Testing a local energy checked on a grid for a quartic potential in three dimensions

(a) A particle in three dimensions has H = −∇² + V with V = 9r⁴ (ħ²/2m = 1). E₀ is its lowest energy. The ground state has no node, so work among radial states. Here ∇²ψ = ψ″ + 2ψ′/r, with weight r². Let C be the least value of Hξ/ξ at r = 1/2, 1, 3/2 and 2, where ξ > 0 has −ξ′/ξ = 3r²/2 + 2r. Prove or refute the claim E₀ ≥ C.
(b) A particle in three dimensions has H = −∇² + V with V = 9r⁴ (ħ²/2m = 1). E₀ is its lowest energy with angular momentum ℓ = 2. Writing ψ = r²Yf(r), with Y a spherical harmonic, makes f a radial function in 7 dimensions, with ∇²f = f″ + 6f′/r and weight r⁶. Let C be the least value of Hξ/ξ at r = 1/2, 1, 3/2 and 2, where ξ > 0 stands for f and has −ξ′/ξ = 3r² + 8/7. Prove or refute the claim E₀ ≥ C.

Bounds are rounded outwards (lower ones down, upper ones up), and in the proof C is rounded towards E₀. Gaps and percentages come from the rounded numbers as printed.

(a) The local energy is 9r⁴ + (6r + 6) − (9r⁴/4 + 6r³ + 4r²) = 27r⁴/4 − 6r³ − 4r² + 6r + 6, with the values
  r = 1/2: 27/64 − 3/4 − 1 + 3 + 6 = 491/64
  r = 1: 27/4 − 6 − 4 + 6 + 6 = 35/4
  r = 3/2: 2187/64 − 81/4 − 9 + 9 + 6 = 1275/64
  r = 2: 108 − 48 − 16 + 12 + 6 = 62
so C = 491/64 < 7.672. But as r → 0 it tends to 6, which is lower, so Barta's inequality with ξ does not give C.

For real W(r), integrating ‖ψ′ + Wψ‖² by parts gives H = A†A + U, with A = d/dr + W and U = V + div W − W², where div W = W′ + 2W/r (it is enough to treat ψ that vanish near r = 0). As A†A ≥ 0, E₀ ≥ inf U, and a number lies under U if the difference can be written with no negative term. With W = kr² + br + a, U = (9 − k²)r⁴ − 2bkr³ − (2ak + b²)r² + (4k − 2ab)r + 3b − a² + 2a/r, and inf U is largest near a = 0.237, b = 1.48 and k = 2.07. For W = 2r² + 3r/2 + 1/4,
  div W = 8r + 9/2 + 1/(2r) and W² = 4r⁴ + 6r³ + 13r²/4 + 3r/4 + 1/16
  U = 5r⁴ − 6r³ − 13r²/4 + 29r/4 + 71/16 + 1/(2r)
  r(U − 387/50) = 5r⁵ − 6r⁴ − 13r³/4 + 29r²/4 − 1321r/400 + 1/2 = (r − 4/5)²[5r(r − 1/3)² + (16/3)(r − 3/8)² + 7r/36 + 1/50] + 19r/2000 + 9/1250 ≥ 0
so E₀ ≥ 387/50 = 7.74. That exceeds C, so the claim is true here.

Upper bound. The mean energy of any trial state is at least E₀. The state ψ = e^(−ar²/2) has ⟨rⁿ⁺²⟩/⟨rⁿ⟩ = (n + 3)/(2a), and kinetic energy 3a/2. So ⟨H⟩ = 3a/2 + 135/(4a²), which has a minimum near a = 3.56, and a = 7/2 gives E₀ ≤ 21/4 + 135/49 = 1569/196 < 8.006.

A more flexible state does better. Take ψ = (1 + 4r²/3)φ with φ = e^(−5r²/2), so that ψ′/φ = −20r³/3 − 7r/3. Averaging over the normalized φ², ⟨rⁿ⁺²⟩/⟨rⁿ⟩ = (n + 3)/10, so ⟨r²⟩ = 3/10, ⟨r⁴⟩ = 3/20, ⟨r⁶⟩ = 21/200 and ⟨r⁸⟩ = 189/2000. Then
  norm = ⟨16r⁴/9 + 8r²/3 + 1⟩ = 4/15 + 4/5 + 1 = 31/15
  kinetic = ⟨400r⁶/9 + 280r⁴/9 + 49r²/9⟩ = 14/3 + 14/3 + 49/30 = 329/30
  potential = ⟨16r⁸ + 24r⁶ + 9r⁴⟩ = 189/125 + 63/25 + 27/20 = 2691/500
and E₀ ≤ (329/30 + 2691/500)/(31/15) = 24523/3100 < 7.911.

So 7.740 ≤ E₀ ≤ 7.911, a gap of 2.2% of the zero-point energy. Numerically (uncertified) E₀ ≈ 7.9036. On the same scale the lower bound misses it by 2.1%, and the upper bounds 8.006 and 7.911 by 1.3% and 0.094%. C ≈ 7.6719 lies below the numerical E₀ by 2.9% of that scale.

(b) The local energy is 9r⁴ + (24r + 48/(7r)) − (9r⁴ + 48r²/7 + 64/49) = −48r²/7 + 24r − 64/49 + 48/(7r), with the values
  r = 1/2: −12/7 + 12 − 64/49 + 96/7 = 1112/49
  r = 1: −48/7 + 24 − 64/49 + 48/7 = 1112/49
  r = 3/2: −108/7 + 36 − 64/49 + 32/7 = 1168/49
  r = 2: −192/7 + 48 − 64/49 + 24/7 = 1112/49
so C = 1112/49 > 22.693. But at r = 5 it is −1200/7 + 120 − 64/49 + 48/35 = −12584/245, which is lower, so Barta's inequality with ξ does not give C.

Take f = (1 + 3r²)φ with φ = e^(−3r²), so that f′/φ = −18r³. Averaging over the normalized φ², ⟨rⁿ⁺²⟩/⟨rⁿ⟩ = (n + 7)/12, so ⟨r²⟩ = 7/12, ⟨r⁴⟩ = 7/16, ⟨r⁶⟩ = 77/192 and ⟨r⁸⟩ = 1001/2304. Then
  norm = ⟨9r⁴ + 6r² + 1⟩ = 63/16 + 7/2 + 1 = 135/16
  kinetic = ⟨324r⁶⟩ = 2079/16
  potential = ⟨81r⁸ + 54r⁶ + 9r⁴⟩ = 9009/256 + 693/32 + 63/16 = 15561/256
and E₀ ≤ (2079/16 + 15561/256)/(135/16) = 1085/48 < 22.605. That is less than C, so the claim is false.

A valid lower bound. For real W(r), integrating ‖f′ + Wf‖² by parts gives H = A†A + U, with A = d/dr + W and U = V + div W − W², where div W = W′ + 6W/r (it is enough to treat f that vanish near r = 0). With W = br² + a, U = (9 − b²)r⁴ − 2abr² + 8br − a² + 6a/r, and inf U is largest near a = 1.32 and b = 2.96. For W = 35r²/12 + 4/3,
  div W = 70r/3 + 8/r and W² = 1225r⁴/144 + 70r²/9 + 16/9
  U = 71r⁴/144 − 70r²/9 + 70r/3 − 16/9 + 8/r
  r(U − 265/12) = 71r⁵/144 − 70r³/9 + 70r²/3 − 859r/36 + 8 = (r − 5/6)²[(r − 2)²(71r/144 + 1207/432) + 157r/64 + 2611/7776] + 2419r/186624 + 1613/279936 ≥ 0
so E₀ ≥ 265/12 > 22.083.

So 22.083 ≤ E₀ ≤ 22.605, a gap of 2.3% of the height above the bottom of the well. Numerically (uncertified) E₀ ≈ 22.5532. On the same scale the lower bound misses it by 2.1%, and the upper by 0.23%. C ≈ 22.6939 lies above the numerical E₀ by 0.62% of that scale.